Lowest level of a quantum-well structure with 250 meV barriers

In this cross-section the outer rectangles reach to infinity. The inner columns are 3, 3 and 6 nm wide, and the inner rows, from the top, 3 and 4 nm high.

  1   [2]   3    4    5
 [6]  [7]  [8]  [9]  10
 11  [12] [13] [14] [15]
 16   17  [18]  19   20

Brackets mark the well material, with V = 0 and effective mass m = 0.045. Elsewhere V = 250 meV and m = 0.08. Bound the lowest level E of −∇·c∇ + V in the plane, where c = (38.1/m) meV·nm², and its binding energy below the continuum of the quantum wells. Where is the coarse lower bound's slack?

Bounds, including those on the binding energy, are rounded outwards (lower ones down, upper ones up). Gaps and binding energies come from the printed bounds.

In meV and nm, c = 846.7 in the well and 476.3 outside. Motion along any one column or row costs at least that line's one-dimensional lowest level ε.

line | well widths | ε ≥
column 1, 6, 11, 16 | 3 nm | 136
column 2, 7, 12, 17 | unbounded | 0
column 3, 8, 13, 18 | unbounded | 0
column 4, 9, 14, 19 | 7 nm | 59.6
column 5, 10, 15, 20 | 4 nm | 107.4
row 1, 2, 3, 4, 5 | 3 nm | 136
row 6, 7, 8, 9, 10 | unbounded | 0
row 11, 12, 13, 14, 15 | unbounded | 0
row 16, 17, 18, 19, 20 | 3 nm | 136

The outermost lines put the continuum's edge between 107.449 and 107.450. With ε as the potential along the other axis, and the smaller c throughout, the adiabatic bound is E ≥ 37.7 by columns and 39.1 by rows. Hard walls around a 12×7 nm rectangle give E ≤ 846.7×193π²/7056 ≤ 228.6, too high to show binding.

Hersch's method gives each shared border its own number p, and adds p∫ψ² over that border to the energy on one side and −p∫ψ² on the other, which changes nothing in total. Each rectangle then separates into intervals with these Robin coefficients at their ends (c∂ψ/∂n + pψ = 0), and E is at least the lowest rectangle's level. The table gives each interval's two coefficients and its ground state, with rounded constants and coordinates measured within the rectangle, and adds up the exact levels, each rounded down.

rectangle | x ends: ground state | y ends: ground state | level ≥
1 | (open, −210): exp(0.441x) | (−200, open): exp(−0.420y) | 250 − 92.6 − 84.0 = 73.4
2 | (210, 140): cos(0.351x − 0.61) | (−165, open): exp(−0.195y) | 104.5 − 32.2 = 72.3
3 | (−140, 5): cosh(0.364(3−x) + 0.029) | (−235, open): exp(−0.493y) | 250 − 63.1 − 116.0 = 70.9
4 | (−5, 205): sin(0.185(6−x) + 0.41) | (−305, open): exp(−0.640y) | 250 + 16.2 − 195.4 = 70.8
5 | (−205, open): exp(−0.430x) | (−205, open): exp(−0.430y) | 250 − 88.3 − 88.3 = 73.4
6 | (open, −170): exp(0.201x) | (150, 200): cos(0.352y − 0.47) | −34.2 + 105.0 = 70.8
7 | (170, −45): cos(0.183x − 0.83) | (−5, 165): cos(0.227y + 0.026) | 28.3 + 43.8 = 72.1
8 | (45, 20): cos(0.158x − 0.32) | (−25, 235): cos(0.243y + 0.12) | 21.0 + 50.1 = 71.1
9 | (−20, 210): sin(0.146(6−x) + 0.53) | (−45, 305): cos(0.251y + 0.21) | 18.1 + 53.4 = 71.5
10 | (−210, open): exp(−0.441x) | (−200, 205): sinh(0.419(3−y) + 2.2) | 250 − 92.6 − 83.7 = 73.7
11 | (open, −250): exp(0.525x) | (175, −150): sinh(0.311y + 1.2) | 250 − 131.3 − 46.0 = 72.7
12 | (250, −70): sin(0.195x + 0.58) | (200, 5): cos(0.215y − 0.83) | 32.3 + 39.1 = 71.4
13 | (70, 25): cos(0.189x − 0.41) | (170, 25): cos(0.219y − 0.74) | 30.2 + 40.6 = 70.8
14 | (−25, 155): cos(0.124x + 0.23) | (250, 45): cos(0.262y − 0.85) | 12.9 + 57.9 = 70.8
15 | (−155, open): exp(−0.183x) | (285, 200): cos(0.344y − 0.77) | −28.4 + 100.2 = 71.8
16 | (open, −230): exp(0.483x) | (open, −175): exp(0.367y) | 250 − 111.1 − 64.4 = 74.5
17 | (230, −210): sinh(0.438x + 1.5) | (open, −200): exp(0.420y) | 250 − 91.3 − 84.0 = 74.7
18 | (210, 145): cos(0.354x − 0.61) | (open, −170): exp(0.201y) | 106.0 − 34.2 = 71.8
19 | (−145, 40): cosh(0.313(6−x) + 0.28) | (open, −250): exp(0.525y) | 250 − 46.6 − 131.3 = 72.1
20 | (−40, open): exp(−0.0840x) | (open, −285): exp(0.598y) | 250 − 3.4 − 170.6 = 76.0

Hence E ≥ 70.8, set by rectangles 4, 6, 13 and 14. Subdividing tightens this. Each row below uses the optimal p on its grid for the lower bound, and Rayleigh–Ritz with piecewise biquadratic functions for the upper one. Those end in exponential tails.

parts per inner side | per open side | numbers p | lower | upper | gap/binding | time
1 | 1 | 31 | 71.49 | 80.26 | 26% | 10 ms
2 | 2 | 142 | 73.15 | 74.18 | 3.0% | 30 ms
4 | 4 | 604 | 73.49 | 73.69 | 0.59% | 60 ms
8 | 8 | 2488 | 73.614 | 73.665 | 0.15% | 0.3 s
16 | 17 | 10676 | 73.648 | 73.662 | 0.041% | 1.7 s

It binds by 33.787 to 33.802 meV (the table divides by the first), where the adiabatic bound allows 68.4 and the certificate 36.7.

With undivided rectangles, the best p makes all 20 levels equal, and their Lagrange multipliers act as probabilities. On the best trial state the 20 inequalities have a total slack of 73.662 − 71.49 ≈ 2.2. The shares, uncertified, are:

rectangle | multiplier | trial probability | slack
14 | 20.5% | 21.2% | 2.1%
13 | 14.2% | 14.8% | 0.8%
9 | 12.6% | 13.1% | 1.6%
8 | 9.4% | 9.6% | 1.6%
12 | 8.5% | 8.3% | 4.3%
7 | 6.6% | 6.7% | 1.6%
18 | 5.4% | 4.4% | 7.5%
15 | 4.3% | 4.1% | 2.7%
2 | 3.7% | 3.0% | 6.9%
19 | 2.6% | 2.9% | 19.6%
6 | 3.4% | 2.7% | 5.5%
3 | 1.8% | 1.9% | 10.5%
4 | 1.6% | 1.7% | 1.0%
11 | 1.4% | 1.5% | 10.8%
17 | 1.4% | 1.4% | 8.5%
10 | 0.9% | 1.1% | 8.4%
1 | 1.0% | 0.9% | 4.9%
20 | 0.5% | 0.5% | 1.1%
the other two together | 0.2% | 0.2% | 0.6%